Ranking 4 shapes of H₇⁶⁺

Shape I: Sites 1–7 are fixed at (0,0,1), (0,1,1), (1,1,0), (1,1,1), (1,2,1), (2,0,1) and (2,1,1), in units of 3.5.
Shape II: Sites 1–7 are fixed at (0,0,1), (0,1,1), (1,1,0), (1,1,1), (1,2,1), (2,1,1) and (2,1,2), in units of 3.5.
Shape III: Sites 1–7 are fixed at (0,1,0), (0,1,1), (1,0,0), (1,0,1), (1,1,0), (1,1,1) and (1,1,2), in units of 3.5.
Shape IV: Sites 1–7 are fixed at (0,1,0), (0,1,1), (1,0,0), (1,0,1), (1,1,1), (1,2,1) and (2,1,1), in units of 3.5.
Each site holds a proton. An electron in ℝ³ has H = −½Δ − Σ Zᵢ/rᵢ in atomic units, Zᵢ being the 7 charges and rᵢ its distances to them. How do I, II, III and IV rank by the ground energy E, and by E + U with the nuclear repulsion U?

Bounds are rounded outwards (lower ones down, upper ones up). Differences and the percentage come from the printed bounds.

First, each one's point group, its repulsion, and the upper bound from an atomic orbital exp(−Zᵢrᵢ) on the best site:
I (Cs): U = 6/3.5 + 7/√24.5 + 2/√36.75 + 2/7 + 4/√61.25 is in [4.255229, 4.255230]. Site 4 feels the potential 4/3.5 + 2/4.95 ≈ 1.55, and gives E ≤ −2.04.
II (C₂): U = 6/3.5 + 7/√24.5 + 2/√36.75 + 1/7 + 4/√61.25 + 1/√73.5 is in [4.229014, 4.229015]. Site 4 is as in I.
III (Cs): U = 8/3.5 + 8/√24.5 + 2/√36.75 + 1/7 + 2/√61.25 is in [4.630280, 4.630281]. Site 6 feels the potential 4/3.5 + 2/4.95 ≈ 1.55, and gives E ≤ −2.04.
IV (Cs): U = 6/3.5 + 7/√24.5 + 4/√36.75 + 2/7 + 2/√61.25 is in [4.329593, 4.329594]. Site 5 feels the potential 4/3.5 + 2/4.95 ≈ 1.55, and gives E ≤ −2.04.

By Lieb's monotonicity theorem, E can't fall if none of the 21 distances shrinks. No matching of equal nuclei does that for any two of I, II, III and IV.

Write E = −k²/2. Relative to −½Δ + k²/2, each k/rᵢ has the eigenvalue 1/n on the nth shell of Sturmians (hydrogen orbitals with exponent k) about its site. Raising these to 1/(N+1) past shell N can only strengthen the attraction, and dropping them only weaken it, so finite matrices enclose E (Birman–Schwinger). The table has these enclosures, and how many of the 6 pairs they order.
N | I | II | III | IV | by E | by E+U | time
2 | [−4.51, −0.94] | [−4.51, −0.94] | [−4.51, −1.00] | [−4.51, −0.94] | 0 | 0 | 0.2 s
4 | [−2.49, −1.52] | [−2.49, −1.52] | [−2.50, −1.66] | [−2.49, −1.54] | 0 | 0 | 0.2 s
6 | [−2.15, −1.92] | [−2.14, −1.90] | [−2.19, −2.02] | [−2.14, −1.94] | 0 | 3 | 0.5 s
8 | [−2.092, −2.034] | [−2.090, −2.030] | [−2.149, −2.100] | [−2.094, −2.038] | 3 | 5 | 1.9 s
10 | [−2.080, −2.052] | [−2.078, −2.049] | [−2.139, −2.116] | [−2.082, −2.055] | 3 | 5 | 7.9 s

N = 10 leaves open I/II, I/IV, II/IV in E, and I/II in E + U. The ground state is invariant under its point group, and the same shells give a floor ρ under the second invariant level. So an invariant Gaussian trial function with variance σ² has Temple's E ≥ ⟨H⟩ − σ²/(ρ − ⟨H⟩).
I: 472 functions (50 s) give E ≤ ⟨H⟩ ≤ −2.0685667 and σ² ≤ 2.50×10⁻⁵; with ρ = −1.76, E(I) ≥ −2.0685667 − 2.50×10⁻⁵/0.3085667 ≥ −2.068648.
II: 408 functions (45 s) give E ≤ ⟨H⟩ ≤ −2.0662220 and σ² ≤ 2.43×10⁻⁵; with ρ = −1.76, E(II) ≥ −2.0662220 − 2.43×10⁻⁵/0.306222 ≥ −2.066302.
IV: 421 functions (44 s) give E ≤ ⟨H⟩ ≤ −2.071177 and σ² ≤ 2.69×10⁻⁵; with ρ = −1.84, E(IV) ≥ −2.071177 − 2.69×10⁻⁵/0.231177 ≥ −2.07130.

With the best bounds above, the differences in E are IV − III in [0.044, 0.068], I − IV in [0.00252, 0.00274] and II − I in [0.00226, 0.00243]. So III < IV < I < II. The widest enclosure is 46% of the least difference between III and II, 0.049698. The differences in E + U are I − II in [0.02378, 0.02396], IV − I in [0.07162, 0.07184] and III − IV in [0.232, 0.256]. So II < I < IV < III.